Casimir bounds for Cr₁₆ as a 16-site fragment of the body-centred cubic lattice

All 16 sites are Cr³⁺ (s = 3/2). H = Σ J Sᵢ·Sⱼ over 32 bonds (model values, cm⁻¹):
J = 12 on 1–3, 1–4, 1–5, 1–6, 2–5, 2–6, 2–7, 2–8, 3–9, 3–10, 4–10, 4–11, 5–9, 5–10, 5–12, 5–13, 6–10, 6–11, 6–13, 6–14, 7–12, 7–13, 8–13, 8–14, 9–15, 10–15, 10–16, 11–16, 12–15, 13–15, 13–16, 14–16
Bound E₀, the lowest of its 4.3×10⁹ energies, by splitting H into solvable pieces.

Bounds, including those in the coupled state's steps, are rounded outwards (lower ones down, upper ones up). Gaps, the slack and its shares come from the printed numbers.

If H is a sum of pieces, E₀ is at least the sum of their lowest eigenvalues. S(A) sums the spins on the sites A, so S(A)² = Σ s(s+1) + 2Σ Sᵢ·Sⱼ. Two such spins of sizes a and b, coupled to c (written a ⊗ b → c), have S(A)·S(B) = [c(c+1) − a(a+1) − b(b+1)]/2. Images are under the 8 symmetries generated by (3 4)(5 6)(7 8)(9 11)(12 14)(15 16), (1 2)(3 7)(4 8)(9 12)(10 13)(11 14) and (1 15)(2 16)(3 9)(4 12)(5 10)(6 13)(7 11)(8 14).

Minimizing each bond, E₀ ≥ −32×12×(3/2)×(3/2 + 1) = −1440. That would need S₅·S(1,2,9,10,12,13) = −6×3.75 = −22.5, below its minimum −15.

A star is a site with some of its neighbours. A linear program shares the couplings among stars:
  6 S₅·S(1,2,9,10,12,13) ≥ −6×(3/2)×(9 + 1) = −90 [4 images]
  6 S₁·S(3,4,5,6) ≥ −6×(3/2)×(6 + 1) = −63; likewise S₂·S(5,6,7,8), S₁₅·S(9,10,12,13) and S₁₆·S(10,11,13,14)
  6 S₃·S(1,9,10) ≥ −6×(3/2)×(9/2 + 1) = −49.5 [8 images]
Pairs in several pieces get their full J: 2×6 = 12 on 1–3, 1–5, 3–9, 3–10, 5–10 (and pairs equivalent by symmetry). So E₀ ≥ −4×90 − 4×63 − 8×49.5 = −1008. Bicliques such as S(1,10)·S(3,4,5,6) gain nothing.

Any state's mean energy bounds E₀ from above. A collinear state with 3…8, 15, 16 down satisfies every bond and gives −32×27 = −864. In a coupled state Sᵢ acts as gᵢS(A) (projection theorem), with g = 1 at first. Joining A to B adds the energy K times the product S(A)·S(B), where K = Σ J gᵢgⱼ over the bonds between them:
  Align S(1,2,9,11,12,13,14) to 21/2: g = 1/7.
  Align S(3,4,5,6,15,16) to 9: g = 1/6.
  Align S(7,8) to 3: g = 1/2.
  S(3,4,5,6,15,16) with S₁₀, 9 ⊗ 3/2 → 15/2: product (63.75 − 90 − 3.75)/2 = −15, K = 6×12×(1/6) = 12, energy −180; g scales by (90 − 15)/63.75 = 20/17 and −3/17.
  S(3,4,5,6,10,15,16) with S(7,8), 15/2 ⊗ 3 → 21/2: product (120.75 − 63.75 − 12)/2 = 22.5, K = 0, energy 0; g scales by (63.75 + 22.5)/120.75 = 5/7 and 2/7.
  S(1,2,9,11,12,13,14) with S(3…8,10,15,16), 21/2 ⊗ 21/2 → 0: product (0 − 120.75 − 120.75)/2 = −120.75, K = 20×12×(50/357)×(1/7) + 6×12×(1/7)×(1/7) = 5224/833, energy < −757.26.
So E₀ ≤ −180 − 757.26 = −937.26, with S = 0.

method | certified E₀ | relative gap to −973.08
32 bonds | ≥ −1440.00 | 48%
+ 304 stars | ≥ −1008.00 | 3.6%
+ 81 bicliques | ≥ −1008.00 | 3.6%
+ mixtures of S(A)², S(B)², S(A)·S(B) on pairs, ≤ 6 connected sites, stars or bicliques (0.3 s) | ≥ −1008.00 | 3.6%
SDP, ⟨O†O⟩ ≥ 0 for O linear in the spins (21 moments, <0.1 s) | ≥ −1440.01 | 48%
SDP, O quadratic (997 moments, 2 s) | ≥ −974.95 | 0.19%
collinear | ≤ −864.00 | 11%
coupled | ≤ −937.26 | 3.7%
matrix-product state (80 multiplets kept, S = 0, 3 s) | ≤ −973.08 | 0

Uncertified ⟨Sᵢ·Sⱼ⟩, averaged over images, in the matrix-product state (coupled state in brackets): −2.64 (−2.43) on 1–3, −2.43 (−2.44) on 1–5, −2.76 (−2.44) on 3–9, −2.50 (−2.45) on 3–10, −2.38 (−2.46) on 5–10. The last split's slack, −973.08 + 1008 = 34.92, divides among its pieces by how far their means in that state (from unrounded correlations) exceed their minima:
piece | mean | minimum | share with images
6 S₃·S(1,9,10) | −47.38 | −49.5 | 49%
6 S₅·S(1,2,9,10,12,13) | −87.7 | −90 | 26%
6 S₁·S(3,4,5,6) | −60.82 | −63 | 25%